The Hartree–Fock weight in 2-azabutadiene, from energy moments

2-Azabutadiene, C₃H₅N, is the planar all-trans zigzag CH₂–N–CH–CH₂, numbered 1 to 4 in that order. Its chain bonds lie in the yz plane at ±30° to +y, with the even atoms towards +z, and all its angles are 120°. It has C1–N2 = 1.27, N2–C3 = 1.39, C3–C4 = 1.34 and C–H = 1.09 Å. Ĥ is the Coulomb Hamiltonian of 4 π electrons (26 more are frozen) in 4 orbitals: π₁² π₂² of Hartree–Fock (RHF) in cc-pVDZ, and the 2 virtual π combinations closest to the STO-3G space. Its rounded integrals define a finite-basis problem, not the continuum one. Energies are in mEh, with totals counted from E(RHF) = −170.925 Eh. The Fock levels are π₁ −501 (45% on N2), π₂ −339 (42% on C4), π₃ 204 (40% on C1) and π₄ 364 (37% on C3). Percentages are uncertified weights of orbitals on atoms and, below, of vectors in excitations i → a of the RHF determinant (only the largest are listed).

ψ is the lowest of 20 ¹A′ states (in Cs), with energy E₀. Bound w = |⟨Φ|ψ⟩|², for the RHF determinant Φ, from its Lanczos coefficients a_k (diagonal) and b_k, which encode its energy moments, and a sharp floor under the second level. Bounds are rounded outwards. Widths are taken from the printed bounds; other table entries, intermediate steps and diagnostics use unrounded values.

As exceptions, (V/D)², the share of the variance and the share of the slack come from the printed numbers.

The second ¹A′ level (22% π₂² → π₃²), rounded down, is β = 287. A verified Cholesky factorization of Ĥ − β plus a rank-one term proves that only ψ lies below it (this step needs the whole matrix, and is not timed below). So w is Φ's whole weight below 287. These are the heaviest excitations in ψ, each with the norm V and mean energy D of its part of ĤΦ, and the first-order weight (V/D)² (all uncertified):
excitation | coupling V | energy D | (V/D)² | weight in ψ
π₁ π₂ → π₃ π₄ | 116 | 1036 | 0.013 | 0.025
π₂² → π₃² | 84 | 649 | 0.017 | 0.022
π₁² → π₃² | 78 | 910 | 0.0073 | 0.0065
π₂² → π₄² | 76 | 895 | 0.0072 | 0.0057
π₁² → π₄² | 72 | 1167 | 0.0038 | 0.0054

Their V² make up 91% of the variance, b₁² = 202.90². With a₁ = 0, Cantelli's inequality gives w ≥ 287²/(287² + 202.90²) ≈ 0.666. Next, a₂ = 760.90, so the Ritz values are 380.45 ∓ √(380.45² + 202.90²) = −50.72 and 811.62. As E₀ is below the first, averaging (Ĥ − 811.62)² in Φ gives w ≤ (202.90² + 811.62²)/862.34² ≈ 0.942 (Gauss). For the other side, the pivots of the Lanczos matrix minus β start from d₁ = −287, with d₂ = 760.90 − 287 + 202.90²/287 = 617.3. Closing the chain with a* = β + b₂²/d₂ = 287 + 281.72²/617.3 = 415.6 makes β an eigenvalue, with the levels −62.6, 287 and 952.1 (Gauss–Radau) and the lowest eigenvector (1, −0.3086, 0.1818). No spectrum with these moments has less weight below β (Chebyshev–Markov–Stieltjes), so w ≥ 1/(1 + 0.3086² + 0.1818²) ≈ 0.886.

Repeating this for 6 steps (0.2 ms to find a_k and b_k), the lowest levels also enclose E₀ (Lehmann, Ritz). The last column uses the uncertified w = 0.92649:
k | a_k | b_k | d_k | a* | E₀ ≥ | E₀ ≤ | w ≥ | w ≤ | width/(1 − w)
1 | 0 | 203 | −287 | 144 | −143.5 | 0 | 0.666 | 1 | 4.5
2 | 761 | 282 | 617 | 416 | −62.7 | −50.7 | 0.886 | 0.942 | 0.76
3 | 1238 | 386 | 822 | 468 | −55.8 | −54.5 | 0.9219 | 0.9296 | 0.10
4 | 1009 | 293 | 540 | 446 | −55.22 | −55.09 | 0.92605 | 0.92702 | 0.013
5 | 903 | 353 | 457 | 559 | −55.169 | −55.152 | 0.92645 | 0.92663 | 0.0024
6 | 840 | 410 | 280 | 886 | −55.1660 | −55.1628 | 0.926487 | 0.926530 | 0.00058

At k = 3, 60% of the slack is in the lower bound, whose spectrum puts 0.018 at 287. The true second level has 0.0016, and the heaviest excited levels have 0.022 at 546 (28% π₂ → π₄), 0.0061 at 599 (76% π₁ → π₄) and 0.021 at 735 (27% π₁ π₂ → π₃ π₄), uncertified. Lowering β to 116 or 13 would leave w ≥ 0.907 or 0.828. Knowing E₀ = −55.17 would give Eckart's w ≥ 287/342.17 ≈ 0.838, and Gordon's w ≤ 1/(1 + (55.17/202.90)²) ≈ 0.932, and then [0.9197, 0.9273] at k = 2, [0.92580, 0.92661] at k = 3 and [0.926442, 0.926517] at k = 4.

Varying N2–C3, with new orbitals each time:
N2–C3 | b₁ | a₂ | b₂ | β | w ≥ (Cantelli) | w at k = 2 | w later | heaviest excitation
1.20 Å | 200 | 795 | 361 | 259 | 0.626 | [0.860, 0.947] | [0.9188, 0.9221] at k = 4 | 4.0% π₂² → π₃²
1.39 Å | 203 | 761 | 282 | 287 | 0.666 | [0.886, 0.942] | [0.92605, 0.92702] at k = 4 | 2.5% π₁ π₂ → π₃ π₄
1.50 Å | 205 | 748 | 257 | 306 | 0.690 | [0.894, 0.939] | [0.9242, 0.9290] at k = 3 | 2.5% π₁ π₂ → π₃ π₄
1.70 Å | 207 | 733 | 232 | 336 | 0.724 | [0.900, 0.936] | [0.9252, 0.9276] at k = 3 | 2.3% π₁ π₂ → π₃ π₄